Casimir bounds for a Heisenberg magnet in a field on an infinite decorated chain of three sites per cell

Site i has spin sᵢ and spin vector Sᵢ (ħ = 1). H is the sum of h over all shifts of the site numbers by multiples of 3. Enclose the ground-state energy per cell, e₀, for
  (a) h = 2S₁·S₂ + 2S₁·S₃ + 2S₂·S₃ − S₂·S₄ − S₃·S₅ − (5/2)(S₁ᶻ + S₂ᶻ + S₃ᶻ), with all spins 1/2
  (b) h = 4S₁·S₂ + S₁·S₃ + 4S₂·S₃ + S₂·S₄ + S₃·S₅ − 4(S₁ᶻ + S₂ᶻ + S₃ᶻ), with all spins 1/2

Bounds are rounded outwards (lower ones down, upper ones up). Percentages come from the rounded numbers as printed.

(a) Giving each term its own lowest eigenvalue, e₀ ≥ −35/4. Larger blocks can do better, and the addition of angular momenta solves some of them. Translates of a term count as the same term.

If the spins of two groups of sites add up to p ≥ q, the scalar product of their spin vectors is at least −q(p + 1). Two groups of sites whose spins add up to p and q have, at total spin S, a scalar product of at least [S(S+1) − p(p+1) − q(q+1)]/2. When a block's field μ equals one of its allowed values of S, S(S+1)/2 − μS is least there. Allowing single bonds to take shares of the field, write h as the sum of the left sides in
  −S₂·S₄ ≥ −1/4
  −S₃·S₅ ≥ −1/4
  (3/4)S₁·S₂ ≥ −(3/4)·(1/2)·(3/2) = −9/16
  (5/4)[S₁·S₂ − (S₁ + S₂)ᶻ] ≥ (5/4)[(2 − 2·(3/4))/2 − 1] = −15/16
  (3/4)S₁·S₃ ≥ −9/16
  (5/4)[S₁·S₃ − (S₁ + S₃)ᶻ] ≥ −15/16
  (3/4)S₂·S₃ ≥ −9/16
  (5/4)[S₂·S₃ − (S₂ + S₃)ᶻ] ≥ −15/16
The shared terms add up: 3/4 + 5/4 = 2 for S₁·S₂, S₁·S₃, S₂·S₃; −5/4 − 5/4 = −5/2 for S₁ᶻ, S₂ᶻ, S₃ᶻ. So e₀ ≥ −5.

Allowing stars (a site with some of its neighbours), write h as the sum of the left sides in
  −S₂·S₄ ≥ −1/4
  −S₃·S₅ ≥ −1/4
  (5/4)[S₁·S₂ − (S₁ + S₂)ᶻ] ≥ −15/16
  (5/4)[S₁·S₃ − (S₁ + S₃)ᶻ] ≥ −15/16
  (5/4)[S₂·S₃ − (S₂ + S₃)ᶻ] ≥ −15/16
  (3/8)S₁·(S₂ + S₃) ≥ −(3/8)·(1/2)·2 = −3/8
  (3/8)S₂·(S₁ + S₃) ≥ −3/8
  (3/8)S₃·(S₁ + S₂) ≥ −3/8
Here 5/4 + 3/8 + 3/8 = 2 for S₁·S₂, S₁·S₃, S₂·S₃; −5/4 − 5/4 = −5/2 for S₁ᶻ, S₂ᶻ, S₃ᶻ. So e₀ ≥ −71/16 = −4.4375.

Over all pairs of a group with total spin S, Σ Sᵢ·Sⱼ = [S(S+1) − Σ sᵢ(sᵢ+1)]/2. Allowing fully connected groups, write h as the sum of the left sides in
  −S₂·S₄ ≥ −1/4
  −S₃·S₅ ≥ −1/4
  (1/3)[S₁·S₂ + S₁·S₃ + S₂·S₃] ≥ (1/3)(3/4 − 3·(3/4))/2 = −1/4
  (5/3)[S₁·S₂ + S₁·S₃ + S₂·S₃ − (3/2)(S₁ + S₂ + S₃)ᶻ] ≥ (5/3)[(15/4 − 3·(3/4))/2 − 9/4] = −5/2
Here 1/3 + 5/3 = 2 for S₁·S₂, S₁·S₃, S₂·S₃; −(5/3)·(3/2) = −5/2 for S₁ᶻ, S₂ᶻ, S₃ᶻ. So e₀ ≥ −13/4 = −3.25. Allowing bipartite blocks (two groups with every bond between them) gains nothing.

For an upper bound, take the state, repeated every six sites, with
  S₂ and S₁ + S₃ (spin 1) coupled to spin 1/2 up, with scalar product −1 and ⟨S₁ᶻ⟩ = ⟨S₃ᶻ⟩ = 1/3, ⟨S₂ᶻ⟩ = −1/6
  the singlet S₄·S₆ = −3/4
  S₅ᶻ = 1/2
In a group of sites at its largest spin p, Sᵢ acts as sᵢ/p times the group's spin, and an inner bond gives sᵢsⱼ. The moments follow from a rule: if spins p and q are coupled to total spin S with Sᶻ = S, the first has the mean z component [S(S+1) + p(p+1) − q(q+1)]/(2S + 2). A bond between separate factors of the state gives ⟨Sᵢᶻ⟩⟨Sⱼᶻ⟩. Two cells give e₀ ≤ [2·(−1/2) + 2·(1/4) + 2·(−1/2) − (1/3)·(1/2) + 2·(−3/4) − (1/2)·(1/3) − 5/2]/2 = −35/12 ≤ −2.9166.

Hence −3.25 ≤ e₀ ≤ −2.9166, a gap of 11% of the trial energy's depth below the spectrum's mean (at 0). A ring of 12 sites gives −3.007 (uncertified).

(b) Term by term, e₀ ≥ −57/4.

Allowing single bonds to take shares of the field, write h as the sum of the left sides in
  2(−S₃ᶻ) ≥ −1
  S₄·S₂ − (S₂ + S₄)ᶻ ≥ (2 − 2·(3/4))/2 − 1 = −3/4
  2S₁·S₂ ≥ −2·(1/2)·(3/2) = −3/2
  2[S₁·S₂ − (S₁ + S₂)ᶻ] ≥ 2[(2 − 2·(3/4))/2 − 1] = −3/2
  S₁·S₃ − (S₁ + S₃)ᶻ ≥ −3/4
  S₅·S₃ − (S₃ + S₅)ᶻ ≥ −3/4
  4S₂·S₃ ≥ −4·(1/2)·(3/2) = −3
Here −2 − 1 − 1 = −4 for S₃ᶻ; −1 − 2 − 1 = −4 for S₁ᶻ, S₂ᶻ; 2 + 2 = 4 for S₁·S₂. So e₀ ≥ −37/4 = −9.25.

Allowing stars, write h as the sum of the left sides in
  S₁·S₂ − (S₁ + S₂)ᶻ ≥ −3/4
  S₁·S₃ − (S₁ + S₃)ᶻ ≥ −3/4
  S₂·S₃ − (S₂ + S₃)ᶻ ≥ −3/4
  (2/3)S₂·(S₁ + S₃) ≥ −(2/3)·(1/2)·2 = −2/3
  (4/3)[S₂·(S₁ + S₃) − (3/2)(S₁ + S₂ + S₃)ᶻ] ≥ (4/3)[(15/4 − 3/4 − 2)/2 − 9/4] = −7/3
  S₅·(S₃ + S₄ + S₆ + S₇) ≥ −(1/2)·3 = −3/2
Here 1 + 2/3 + 4/3 + 1 = 4 for S₁·S₂, S₂·S₃; −1 − 1 − (4/3)·(3/2) = −4 for S₁ᶻ, S₂ᶻ, S₃ᶻ. So e₀ ≥ −27/4 = −6.75.

Allowing fully connected groups, write h as the sum of the left sides in
  (1/3)S₂·(S₁ + S₃) ≥ −(1/3)·(1/2)·2 = −1/3
  (5/3)[S₂·(S₁ + S₃) − (3/2)(S₁ + S₂ + S₃)ᶻ] ≥ (5/3)[(15/4 − 3/4 − 2)/2 − 9/4] = −35/12
  S₅·(S₃ + S₄ + S₆ + S₇) ≥ −3/2
  S₁·S₂ + S₁·S₃ + S₂·S₃ − (3/2)(S₁ + S₂ + S₃)ᶻ ≥ (15/4 − 3·(3/4))/2 − 9/4 = −3/2
Here 1/3 + 5/3 + 1 + 1 = 4 for S₁·S₂, S₂·S₃; −(5/3)·(3/2) − 1·(3/2) = −4 for S₂ᶻ, S₁ᶻ, S₃ᶻ. So e₀ ≥ −25/4 = −6.25. Allowing bipartite blocks gains nothing.

For an upper bound, take the state, repeated every three sites, with
  S₂ and S₁ + S₃ (spin 1) coupled to spin 1/2 up, with scalar product −1 and ⟨S₁ᶻ⟩ = ⟨S₃ᶻ⟩ = 1/3, ⟨S₂ᶻ⟩ = −1/6
This gives ⟨h⟩ = 4·(−1/2) + 1/4 + 4·(−1/2) + (−1/6)·(1/3) + (1/3)·(−1/6) − 4·(1/2) = −211/36 ≤ −5.8611.

Hence −6.25 ≤ e₀ ≤ −5.8611, a gap of 6.6% of the trial energy's depth below the spectrum's mean (at 0). A ring of 12 sites gives −5.955.